Driven two-mode Jaynes–Cummings model with a cross-Kerr term: fifth level of a sector

A doublet (σz = ±1, σ₊ = σ₋† = |↑⟩⟨↓|) couples to untruncated oscillators a and b. In units of a's quantum,
H = a†a + b†b + 1.5σz + 0.25a†a b†b + 0.25(abσ₊ + a†b†σ₋) + 0.25(σ₊ + σ₋).
Enclose the fifth-lowest eigenvalue E among the states that H connects to |1,0,↓⟩ (one quantum in a, none in b).

Bounds are rounded outwards (lower ones down, upper ones up). Gaps come from the printed numbers.

abσ₊ annihilates |1,0,↓⟩, and σ₊ and a†b†σ₋ alternately generate |1,0,↓⟩, |1,0,↑⟩, |2,1,↓⟩, |2,1,↑⟩, |3,2,↓⟩, …. In this chain d(n) = ⟨n|H|n⟩ and β(n) = ⟨n−1|H|n⟩², counting sites from 0.
|j+1,j,↓⟩: d(2j) = (j+1) + j − 1.5 + 0.25j(j+1) = 0.25j² + 2.25j − 0.5, β(2j) = 0.0625j(j+1).
|j+1,j,↑⟩: d(2j+1) = (j+1) + j + 1.5 + 0.25j(j+1) = 0.25j² + 2.25j + 2.5, β(2j+1) = 0.0625.
Thus d = −0.5, 2.5, 2, 5, 5, 8, 8.5, 11.5, … and β = 0, 0.0625, 0.125, 0.0625, 0.375, 0.0625, 0.75, 0.0625, ….

For any weight q > 0, a link can lower the energy by at most qψ(n)² + (β/q)ψ(n−1)², by a completed square. So H ≥ diag R, with R(n) = d(n) − q(n) − β(n+1)/q(n+1) and q(0) = 0. For the tail, q(2j) = 0.625(j+1) and q(2j+1) = 0.625 give, for n ≥ 1,
R(2j) = 0.25j² + 2.25j − 0.5 − 0.625(j+1) − 0.1 = 0.25j² + 1.625j − 1.225,
R(2j+1) = 0.25j² + 2.25j + 2.5 − 0.625 − 0.1(j+1) = 0.25j² + 2.15j + 1.775.
Beyond site 7, R(n) ≥ R(8) = 9.275 ≥ x = 5.606, so there the pivots of H − x, eliminated inwards by p(n) = d(n) − x − β(n+1)/p(n+1), are at least q(n). From q(8) = 3.125, rounding down:
p(7): 5.894 − 1.25/3.125 → 5.494
p(6): 2.894 − 0.0625/5.494 → 2.882
p(5): 2.394 − 0.75/2.882 → 2.133
p(4): −0.606 − 0.0625/2.133 → −0.636
p(3): −0.606 + 0.375/0.636 → −0.017
p(2): −3.606 + 0.0625/0.017 → 0.07
p(1): −3.106 − 0.125/0.07 → −4.892
p(0): −6.106 + 0.0625/4.892 → −6.094
With four negative pivots, Sylvester's law of inertia allows at most four levels below x, so E ≥ 5.606.

Cutting the chain after site 7 can only raise each level (Ritz). At x = 5.608, rounding up:
p(7): 5.892 → 5.892
p(6): 2.892 − 0.0625/5.892 → 2.882
p(5): 2.392 − 0.75/2.882 → 2.132
p(4): −0.608 − 0.0625/2.132 → −0.637
p(3): −0.608 + 0.375/0.637 → −0.019
p(2): −3.608 + 0.0625/0.019 → −0.318
p(1): −3.108 + 0.125/0.318 → −2.714
p(0): −6.108 + 0.0625/2.714 → −6.084
Five are negative, so E < 5.608.

Likewise, with more digits and enough sites to converge, for levels 1 to 6:
level | uncoupled | lower | upper
1 | −0.5 | −0.5211 | −0.5210
2 | 2 | 1.8062 | 1.8063
3 | 2.5 | 2.6927 | 2.6928
4 | 5 | 4.3915 | 4.3916
5 | 5 | 5.6069 | 5.6070
6 | 8 | 7.3606 | 7.3607
Levels 2 and 3 stay at least 0.886 apart.

Levels 4 to 6 have the mean spacing D ≈ 1.48. Each row is a separate certificate, whose pivots keep more digits than the worked ones.
last site kept | lower (pivots) | upper (chain cut there) | gap/D | time
4 | 5.574 | 5.622 | 0.032 | 3 ms
5 | 5.6066 | 5.6085 | 0.0013 | 4 ms
6 | 5.606875 | 5.606937 | 4.2e-5 | 3 ms
7 | 5.60692976 | 5.60693023 | 3.2e-7 | 3 ms
8 | 5.6069300203 | 5.6069300234 | 2.1e-9 | 4 ms

The uncertified eigenvector's largest weights are 51% on |2,1,↑⟩ and 48% on |3,2,↓⟩, with ⟨a†a⟩ ≈ 2.48, ⟨b†b⟩ ≈ 1.48 and ⟨σz⟩ ≈ 0.041.